Free energy of the spin-½ XYZ model on the square-centred square–octagon lattice at T = 16

The infinite square-centred square–octagon lattice has sites A to E in each cell (x,y). The bonds are A–B, A–C, A–D, A–E(0,−1), B–C, B–D(−1,0), B–E, C–D, C–E, D–E and their translates, where a bare letter means cell 0. Each site has Pauli matrices X, Y, Z, and H is the sum of −XᵢXⱼ − 2 YᵢYⱼ − 4 ZᵢZⱼ over bonds. Bound f = −T ln tr e^(−H/T) per site.

Bounds are rounded outwards (lower ones down, upper ones up). Gaps and their scale Δ come from the printed numbers, and Δ is rounded up.

Cover the lattice with copies of a tile of N sites. The product of their Gibbs states gives Nf ≤ −T ln tr e^(−H_tile/T) + ⟨cut bonds⟩ (Gibbs–Bogoliubov). For a lower bound, put bonds related by H's symmetries in one class, and divide each coupling in the tile by the share of its class that the tiles keep. H is then the mean of that tiling's symmetric images, and as f is concave in H, Nf is at least the scaled tile's free energy.

The tile 1 = A, 2 = B, 3 = C, 4 = D, 5 = E has the trace 2e^(2.02) + 2e^(1.09) + 4e^(0.52) + 2e^(0.44) + 2e^(0.15) + … ≈ 47.00, and the cut bonds average zero, so f ≤ −12.3204. It lacks a class of bond, and so gives no lower bound.

These are the bounds from the most compact tiles found, with times that leave out that search.
N | bonds kept | f ≥ | f ≤ | time
5 | 8 of 10 | – | −12.3204 | 0.02 s
10 | 17 of 20 | −13.0811 | −12.3789 | 0.6 s

Now order the sites by y, then x, then letter. Give each a shield, a few earlier sites, and let h be its bonds to earlier sites. By strong subadditivity, f is at least the mean over sites of ⟨h⟩ − T[S(site and shield) − S(shield)]. Each term alone is at least −T ln λmax(R), where R is e^(−h/T) traced over the site.
A has the earlier neighbour E(0,−1), and R = 2.079. Its shield then grows by D(−1,0), E(1,−1), E(−1,0).
B has the earlier neighbours A, D(−1,0), and R has eigenvalues 2.000, 2.070, 2.262, 2.310. Its shield then grows by E(1,−1), E(−1,0).
C has the earlier neighbours B, A, and R has eigenvalues 2.000, 2.070, 2.262, 2.310. Its shield then grows by E(1,−1), E(−1,0).
D has the earlier neighbours C, A, and R has eigenvalues 2.000, 2.070, 2.262, 2.310. Its shield then grows by B, E(1,−1).
E has the earlier neighbours D, C, B, and R has eigenvalues 2.079 (×4), 2.182 (×2), 2.639 (×2). Its shield then grows by E(−1,0).
So −(16/5) ln(2.079 × 2.310 × 2.310 × 2.310 × 2.639) gives f ≥ −13.49. The Markov entropy decomposition instead minimizes that mean over density matrices that agree wherever their images under H's symmetries overlap, with shields grown to k sites. Its gap to the best tiling's f ≤ −12.3789 is given relative to Δ = 1.48, the most that the best lower bound lets f lie below −T ln 2.
k | unknown averages | f ≥ | gap/Δ | time
1 | 30 | −12.7978 | 28% | 0.2 s
2 | 33 | −12.6963 | 21% | 0.2 s
3 | 111 | −12.6104 | 16% | 0.3 s
4 | 477 | −12.5690 | 13% | 1 s

These are some uncertified averages in the density matrices that attain those bounds.
average | k = 1 | k = 2 | k = 4
⟨XX⟩ on A, B | 0.017 | 0.019 | 0.026
⟨YY⟩ on A, B | 0.101 | 0.107 | 0.111
⟨ZZ⟩ on A, B | 0.394 | 0.387 | 0.329
⟨XX⟩ on A, C | 0.024 | 0.025 | 0.024
⟨YY⟩ on A, C | 0.116 | 0.118 | 0.118
⟨ZZ⟩ on A, C | 0.364 | 0.361 | 0.362
⟨XX⟩ on A, E(0,−1) | 0.020 | 0.020 | 0.030
⟨YY⟩ on A, E(0,−1) | 0.097 | 0.078 | 0.105
⟨ZZ⟩ on A, E(0,−1) | 0.376 | 0.308 | 0.239

With translations as the only lattice symmetry, k = 3 gives −12.6153. For comparison, the high-temperature series −T ln 2 − 21T⁻¹ − (212/5)T⁻² − (147/10)T⁻³ is no bound. It is set beside the bounds on f here.
T | k = 3 ≥ | tiles ≤ | series
64 | −44.702 | −44.651 | −44.700
32 | −22.888 | −22.783 | −22.879
16 | −12.611 | −12.378 | −12.572
8 | −8.772 | −8.236 | −8.861
4 | −8.110 | −7.217 | −10.902